Which solvable potential comes closest to a harmonic trap with a Gaussian plug?

In the continuum in three dimensions, H = −½∇² + V(r) (ħ = 1, unit mass), with V(r) = r²/2 + e^(−2r²). With n radial nodes, bound the levels (n = 0, ℓ = 0), (n = 0, ℓ = 1), (n = 1, ℓ = 0) and (n = 1, ℓ = 1) by pointwise comparison with solvable potentials. Errors, in brackets, are relative to the kinetic energy.

Bounds are rounded outwards (lower ones down, upper ones up). Errors and the gap come from the printed numbers.

Let U be V plus the centrifugal term. If U − W ≥ c everywhere, min–max puts each level above c plus W's level, and U − W ≤ c puts it below. Each c is proved in interval arithmetic, for rounded parameters. Only some of the forms tried are listed. On each side the last is the best, leaving aside any that barely improves on a simpler one. Errors are measured from the middle of the node count's interval.

For n = 0, ℓ = 0, U = r²/2 + e^(−2r²), and a validated node count gives 1.6756 < E < 1.6757, with a kinetic energy near 0.671.
- The oscillator form, W = ½[s(s − 1)/r² + b²r²], has the level ½[b(4n + 2s + 1)]. With s = 1 and b = 0.919: W = 0.4222805r² and U − W ≥ 0.165, tightest at r ≈ 1.3. Adding ½[0.919·3] ≈ 1.3785 gives E ≥ 1.543 (20%).
- From below, the search found no gain from moving s away from 1 in the oscillator form.
- Pseudoharmonic, with s = 1.35 and b = 1.01: W = 0.23625/r² + 0.51005r² and U − W ≤ −0.0973, tightest at r ≈ 0.81 and 2.2. Adding ½[1.01·3.7] ≈ 1.8685 gives E ≤ 1.772 (14%).
The gap is 34%. This is how far the two best curves lie from U:
r | 0.34 | 0.7 | 1.2 | 1.7 | 2.3
probability inside r | 2% | 15% | 52% | 84% | 98%
oscillator, below | 0.638 | 0.248 | 0.003 | 0.063 | 0.246
pseudoharmonic, above | 1.154 | 0.014 | 0.025 | 0.010 | 0.0005

For n = 0, ℓ = 1, U = r²/2 + e^(−2r²) + 1/r², and a validated node count gives 2.5604 < E < 2.5605, with a kinetic energy near 1.20.
- The Coulomb form, W = ½[s(s − 1)/r² − b/r], has the level ½[−b²/(2n + 2s)²]. With s = 2 and b = 5.59: W = 1/r² − 2.795/r and U − W ≥ 2.993, tightest at r ≈ 1.4. Adding ½[−(5.59/4)²] ≈ −0.977 gives E ≥ 2.01 (46%).
- Oscillator, with s = 2 and b = 0.987: W = 1/r² + 0.4870845r² and U − W ≥ 0.039, tightest at r ≈ 1.6. Adding ½[0.987·5] ≈ 2.4675 gives E ≥ 2.506 (4.5%).
- Pseudoharmonic, with s = 2.17 and b = 1.02: W = 1.26945/r² + 0.5202r² and U − W ≤ −0.1467, tightest at r ≈ 1.9. Adding ½[1.02·5.34] ≈ 2.7234 gives E ≤ 2.577 (1.4%).

For n = 1, ℓ = 0, U = r²/2 + e^(−2r²), and a validated node count gives 3.648 < E < 3.649, with a kinetic energy near 1.70.
- Oscillator, with s = 1 and b = 0.998: W = 0.498002r² and U − W ≥ 0.007, tightest at r ≈ 1.9. Adding ½[0.998·7] ≈ 3.493 gives E ≥ 3.50 (8.7%).
- Oscillator, with s = 1 and b = 1: W = 0.5r² and U − W ≤ 1, tightest at r = 0. Adding ½[1·7] ≈ 3.500 gives E ≤ 4.50 (50%).
- Pseudoharmonic, with s = 1.32 and b = 1.01: W = 0.2112/r² + 0.51005r² and U − W ≤ −0.056, tightest at r ≈ 0.75. Adding ½[1.01·7.64] ≈ 3.858 gives E ≤ 3.81 (9.5%).

For n = 1, ℓ = 1, U = r²/2 + e^(−2r²) + 1/r², and a validated node count gives 4.5756 < E < 4.5757, with a kinetic energy near 2.21.
- Oscillator, with s = 2 and b = 1: W = 1/r² + 0.5r² and U − W ≥ 0, tightest at r = ∞. Adding ½[1·9] ≈ 4.5000 gives E ≥ 4.500 (3.4%).
- Oscillator, with s = 2 and b = 1: W = 1/r² + 0.5r² and U − W ≤ 1, tightest at r = 0. Adding ½[1·9] ≈ 4.500 gives E ≤ 5.50 (42%).
- Pseudoharmonic, with s = 2.15 and b = 1.01: W = 1.23625/r² + 0.51005r² and U − W ≤ −0.0973, tightest at r ≈ 0.81 and 2.2. Adding ½[1.01·9.3] ≈ 4.6965 gives E ≤ 4.600 (1.1%).

By these comparisons, the step from (n = 0, ℓ = 1) up to (n = 1, ℓ = 0) is between 0.92 and 1.31, which proves their order.